Ground-space overlaps and the gap of a 5-state chain with a matrix-product ground state

On an infinite chain with the states |0⟩, |1⟩, |2⟩, |3⟩, |4⟩, Ω has amplitudes ⋯A(s₁)A(s₂)⋯, where
A(0) = [[0,1,0], [0,0,−1], [1,0,0]]
A(1) = [[0,0,1], [2,0,0], [0,1,0]]
A(2) = [[0,1,0], [0,0,−1], [−1,0,0]]
A(3) = [[1,0,0], [0,−1,0], [0,0,1]]
A(4) = [[0,2,0], [0,0,2], [−1,0,0]]
In H = Σhᵢ, each h projects 2 adjacent sites on the kernel of their density matrix in Ω. Bound the bulk gap Δ.

All bounds are rounded outwards (lower ones down, upper ones up). Percentages come from the printed bounds.

The entries of A(s₁)A(s₂) give the 2-site states that occur in Ω:
(1,1): 2|01⟩ + |10⟩ − |12⟩ − |14⟩ + 2|21⟩ + |33⟩ + 4|41⟩
(1,2): −|03⟩ + |11⟩ − |23⟩ + |30⟩ + |32⟩ + 2|34⟩ − 2|43⟩
(1,3): −|00⟩ − |02⟩ + 2|04⟩ + |13⟩ − |20⟩ − |22⟩ + 2|24⟩ + |31⟩ − 2|40⟩ − 2|42⟩ + 4|44⟩
(2,1): −|00⟩ + |02⟩ + |04⟩ + 2|13⟩ − |20⟩ + |22⟩ + |24⟩ − 2|31⟩ + 2|40⟩ − 2|42⟩ − 2|44⟩
(2,2): −|01⟩ + 2|10⟩ + 2|12⟩ + 4|14⟩ − |21⟩ + |33⟩ + 2|41⟩
(2,3): −|03⟩ + 2|11⟩ − |23⟩ + |30⟩ + |32⟩ − 2|34⟩ + 2|43⟩
(3,1): |03⟩ + 2|11⟩ − |23⟩ + |30⟩ − |32⟩ − |34⟩ − |43⟩
(3,2): |00⟩ + |02⟩ + 2|04⟩ − |13⟩ − |20⟩ − |22⟩ − 2|24⟩ + |31⟩ − |40⟩ − |42⟩ − 2|44⟩
(3,3): |01⟩ − |10⟩ − |12⟩ + 2|14⟩ − |21⟩ + |33⟩ − |41⟩
They span 9 of 25 dimensions. Products of length 2 span all 3×3 matrices and 3 sites have exactly 9 zero-energy states. So on any longer stretch those differ only by their end indices, and Ω is the infinite chain's only one.

Lower bounds. Let εₘ be the least nonzero level of m consecutive terms with open ends. Terms more than 1 apart commute, so their products are ≥ 0, and ‖h‖ ≤ 1. Squaring the block and adding its translates, as Knabe did, then gives Δ ≥ (mεₘ − 1)/(m − 1), which no length below makes positive. A semidefinite program also finds a γ for which H² − γH splits into positive m-term pieces and positive distant products, so Δ ≥ γ.
m | largest matrix | εₘ ≥ | unknowns in the program | γ | seconds
2 | 47 | 0.1146 | 56 | fails (≈ −0.43) | 0.05
3 | 219 | 0.1189 | 2322 | 0.0914 | 6

The transfer map E(X) = ΣA(s)XA(s)ᵀ is [[1,6,1], [4,1,6], [3,1,1]] on X₁₁,X₂₂,X₃₃ and [[−1,2,2], [2,−1,−2], [−2,1,1]] on X₁₂,X₂₃,X₃₁ (likewise transposed). From (x − 1)²(x − 8)(x² + 5x + 10)(x² + 2x + 3)² = 0 its top eigenvalue is λ = 8, with left eigenvector L = diag(1, 1, 1) and right R = diag(43, 46, 25). The next in modulus is 3.16e^(±0.79πi), so the correlation length is 1.08.

Inner products of n-site ground states are entries of Eⁿ, here block by block:
E²: [[28,13,38], [26,31,16], [10,20,10]]; [[1,−2,−4], [0,3,4], [2,−4,−5]]
E³: [[194,219,144], [198,203,228], [120,90,140]]; [[3,0,2], [−2,1,−2], [0,3,7]]
They fix δ = ‖G_XY G_YZ − G_XYZ‖, where G projects on the zero-energy states of adjacent stretches X, Y, Z. Following Fannes, Nachtergaele and Werner, cover the chain by blocks XY of m terms, s = |X| = |Z| sites apart. Each is at least εₘ(1 − G), and those projectors add up to an operator with gap at least 1 − 2δ. Averaging over the s placements gives Δ ≥ (s/m)εₘ(1 − 2δ):
2+1+2 sites: δ ≤ 0.712, no bound
2+2+2 sites: δ ≤ 0.378, Δ ≥ (2/3)·0.1189·0.244 ≥ 0.0193
Nachtergaele's martingale method instead sorts an excitation by the leftmost site Z at which it leaves the ground space. If YZ has n sites and m terms, X is infinite and δ√n < 1, then Δ ≥ εₘ(1 − δ√n)²/m:
∞+2+1 sites: δ ≤ 0.393, δ√3 ≤ 0.681, Δ ≥ 0.1146·0.319²/2 ≥ 0.00583
∞+3+1 sites: δ ≤ 0.153, δ√4 ≤ 0.306, Δ ≥ 0.1189·0.694²/3 ≥ 0.0190

One site has density matrix [[114,0,28,0,−1], [0,243,0,0,0], [28,0,114,0,85], [0,0,0,114,0], [−1,0,85,0,327]]/912. A single mode Σₓe^(ikx)(Oₓ − ⟨O⟩)Ω is orthogonal to Ω, so Δ is at most its energy f/S, where f and S are the Fourier sums over all x of ⟨O₀†HOₓ⟩ and of the connected Cₓ = ⟨O₀†Oₓ⟩. Cₓ and S come from unrounded values. The 9 best distinct bounds from the |s⟩⟨t|, with k the best multiple of π/2 or π/3 for each O:
O | ⟨O⟩ | C₀, C₁, C₂ | f | k | S | Δ ≤
|1⟩⟨0| | 0 | 1/8, −31/7296, −0.00519 | 0.1165 − 0.007024 cos k | 2π/3 | 0.1404 | 0.855
|1⟩⟨1| | 81/304 | 0.195, −0.0274, 0.0190 | 0.1863 − 0.05481 cos k | 0 | 0.1668 | 0.789
|1⟩⟨2| | 0 | 1/8, −51/2432, −7/19456 | 0.11654 − 0.027071 cos k | π | 0.16675 | 0.862
|1⟩⟨3| | 0 | 1/8, −193/7296, 77/19456 | 0.1079 − 0.01973 cos k | π | 0.1851 | 0.690
|1⟩⟨4| | 0 | 109/304, 73/3648, −0.00572 | 0.336 + 0.0130 cos k | π/3 | 0.383 | 0.895
|4⟩⟨0| | −1/912 | 0.125, −0.0145, 0.0000845 | 0.09801 + 0.0009712 cos k | π | 0.1458 | 0.666
|4⟩⟨1| | 0 | 81/304, 73/3648, −0.00572 | 0.2173 + 0.01164 cos k | π/3 | 0.2907 | 0.768
|4⟩⟨2| | 85/912 | 0.116, −0.0216, −0.000994 | 0.0980 − 0.00588 cos k | 2π/3 | 0.148 | 0.683
|4⟩⟨3| | 0 | 1/8, −241/7296, 0.00543 | 0.09351 − 0.02681 cos k | π | 0.2004 | 0.601
Optimizing a plane wave of one tensor that replaces the A's on 1, 2, 3 sites (36, 180, 900 parameters, 6 s) gives Δ ≤ 0.149, 0.131, 0.130 at k = 5π/6, 13π/16, 13π/16.

So 0.0914 ≤ Δ ≤ 0.130, a width of 30% of the upper bound. Overlapping blocks reach 15% of the upper bound, and the martingale method 15%.